Ground-state bootstrap of an anharmonic well in a magnetic field

A spinless particle of unit mass and charge moves in ℝ², with ħ = 1, in a uniform field B = 2 across the plane. H = ½(p − A)² + V, with A = ½B(−y, x) and
  V = 3(x² + y²) + (x² + y²)² + 0.5x²y².
Bound the ground energy E₀ on both sides.

Bounds, including those on trial energies, are rounded outwards (lower ones down, upper ones up). Widths and growth factors come from the printed numbers, and keep two significant digits.

Expanded,
  H = 0.5p_x² + 0.5p_y² − xp_y + yp_x + x⁴ + 2.5x²y² + y⁴ + 3.5x² + 3.5y².
Means are averaged over the symmetries (x, y) → (−x, −y); y → −y with complex conjugation; (x, y) → (y, −x). The equations of motion are
  i[H, x] = p_x + y
  i[H, y] = p_y − x
  i[H, p_x] = p_y − 4x³ − 5xy² − 7x
  i[H, p_y] = −p_x − 5x²y − 4y³ − 7y
and stationarity gives
  O = xp_x: ⟨p_x²⟩ + ⟨xp_y⟩ + ⟨yp_x⟩ − 4⟨x⁴⟩ − 5⟨x²y²⟩ − 7⟨x²⟩ = 0
  O = yp_y: ⟨p_y²⟩ − ⟨xp_y⟩ − ⟨yp_x⟩ − 5⟨x²y²⟩ − 4⟨y⁴⟩ − 7⟨y²⟩ = 0
No operator lowers the ground energy, so ⟨O†[H, O]⟩ ≥ 0:
  O = x − iy: −⟨xp_y⟩ + ⟨yp_x⟩ + ⟨x²⟩ + ⟨y²⟩ + 1 ≥ 0
  O = p_x + ip_y: −⟨p_x²⟩ − ⟨p_y²⟩ + 4⟨x³p_y⟩ − 5⟨x²yp_x⟩ + 5⟨xy²p_y⟩ − 4⟨y³p_x⟩ + 7⟨xp_y⟩ − 7⟨yp_x⟩ + 8.5⟨x²⟩ + 8.5⟨y²⟩ + 7 ≥ 0
  O = p_x − ip_y: ⟨p_x²⟩ + ⟨p_y²⟩ − 4⟨x³p_y⟩ + 5⟨x²yp_x⟩ − 5⟨xy²p_y⟩ + 4⟨y³p_x⟩ − 7⟨xp_y⟩ + 7⟨yp_x⟩ + 8.5⟨x²⟩ + 8.5⟨y²⟩ + 7 ≥ 0
  O = p_x − ix: −⟨p_x²⟩ + ⟨xp_y⟩ − ⟨yp_x⟩ − 4⟨x⁴⟩ − 5⟨x²y²⟩ − ⟨x²⟩ + 2.5⟨y²⟩ + 4 ≥ 0
  O = p_y − iy: −⟨p_y²⟩ + ⟨xp_y⟩ − ⟨yp_x⟩ − 5⟨x²y²⟩ − 4⟨y⁴⟩ + 2.5⟨x²⟩ − ⟨y²⟩ + 4 ≥ 0
Products of x and p are Weyl-ordered.

The lowest Landau level and V ≥ 0 give E₀ ≥ 1. With mixed moments, H equals 2.75 + 0.55x²y² + Σ v†Gv, where the positive pivots of G's Gaussian elimination show that it is a sum of squares:
  v = (y², x², 1), G = [1, 0.975, −0.34; 0.975, 1, −0.34; −0.34, −0.34, 0.13], pivots ≈ 1.0, 0.049, 0.013
    v†Gv = x⁴ + 1.95x²y² + y⁴ − 0.68x² − 0.68y² + 0.13
  v = (p_y, ip_x, iy, x), G = [0.5, −0.173, −1.44, −0.5; −0.173, 0.5, 0.5, 1.44; −1.44, 0.5, 4.18, 1.45; −0.5, 1.44, 1.45, 4.18], pivots ≈ 0.50, 0.44, 0.033, 0.032
    v†Gv = 0.5p_x² + 0.5p_y² − xp_y + yp_x + 4.18x² + 4.18y² − 2.88
So E₀ ≥ 2.75.

By themselves, squares O†O with O above weight 2 add nothing, since their leading terms can't cancel. They count in the rows that impose both ⟨O†O⟩ ≥ 0 and ⟨O†[H, O]⟩ ≥ 0. The weights are 1 for x and y and 2 for each momentum. The table has the least and greatest ⟨H⟩ that the constraints allow, for all O up to a weight, from exactly checked semidefinite duals. The width between them is relative to E₀ − min V ≈ 2.90.

constraints | free moments | lower | upper | width | seconds
squares only | 5 | 2.77 | none | — | 0.01
both, weight 2 | 5 | 2.77 | 3.06 | 0.10 | 0.04
both, weight 3 | 10 | 2.89652 | 2.9016 | 0.0018 | 0.06
both, weight 4 | 16 | 2.89670895 | 2.8967155 | 2.3×10⁻⁶ | 0.1
both, weight 5 | 25 | 2.89670923 | 2.89670924 | 3.4×10⁻⁹ | 0.4

A trial state with 46 oscillator states a mode gives E₀ ≤ 2.89670924. With constraints left out at weight 3, each bound's distance from the opposite end of the best interval, [2.89670923, 2.89670924], grows by the factor in brackets:

restriction | lower | upper
momenta appear in no product | 2.8946 (×11) | 3.06 (×33)
no O above weight 2 mixes variables | 2.882 (×78) | 2.919 (×4.6)
⟨O†[H, O]⟩ ≥ 0 only to weight 2, stationarity kept | 2.77 (×670) | 3.06 (×33)
⟨O†O⟩ only to weight 2 | 2.77 (×670) | 3.06 (×33)

With ⟨H⟩ at most the trial state's energy, the constraints bound other means, beside uncertified values.

mean of | certified at weight 3 | an optimum with squares only
L = xp_y − yp_x | [−0.00005, 0.00012] | 0 within 10⁻⁴
x² + y² | [0.32205, 0.32224] | 0.35
(x² + y²)² | [0.20114, 0.20165] | 0.12

The trial states (x + iy)ᵐ exp(−(x² + y²)/4v) have energies
  m = 0: 0.25/v + 7v + 8.5v² ≤ 2.901 at v = 0.16
  m = 1: 0.5/v − 1 + 14v + 25.5v² ≤ 5.008 at v = 0.15
At B = 0, weight 3 and a trial state put the ground energy in [2.73154, 2.73180], so the diamagnetic shift is in [0.164909, 0.165170]. In other fields, at weight 3:

B | E₀ | ⟨xp_y − yp_x⟩
1 | [2.7735, 2.7795] | [−0.0009, 0.0012]
3 | [3.0923, 3.0963] | [−0.0004, 0.0011]
4 | [3.3499, 3.3528] | [−0.0003, 0.0010]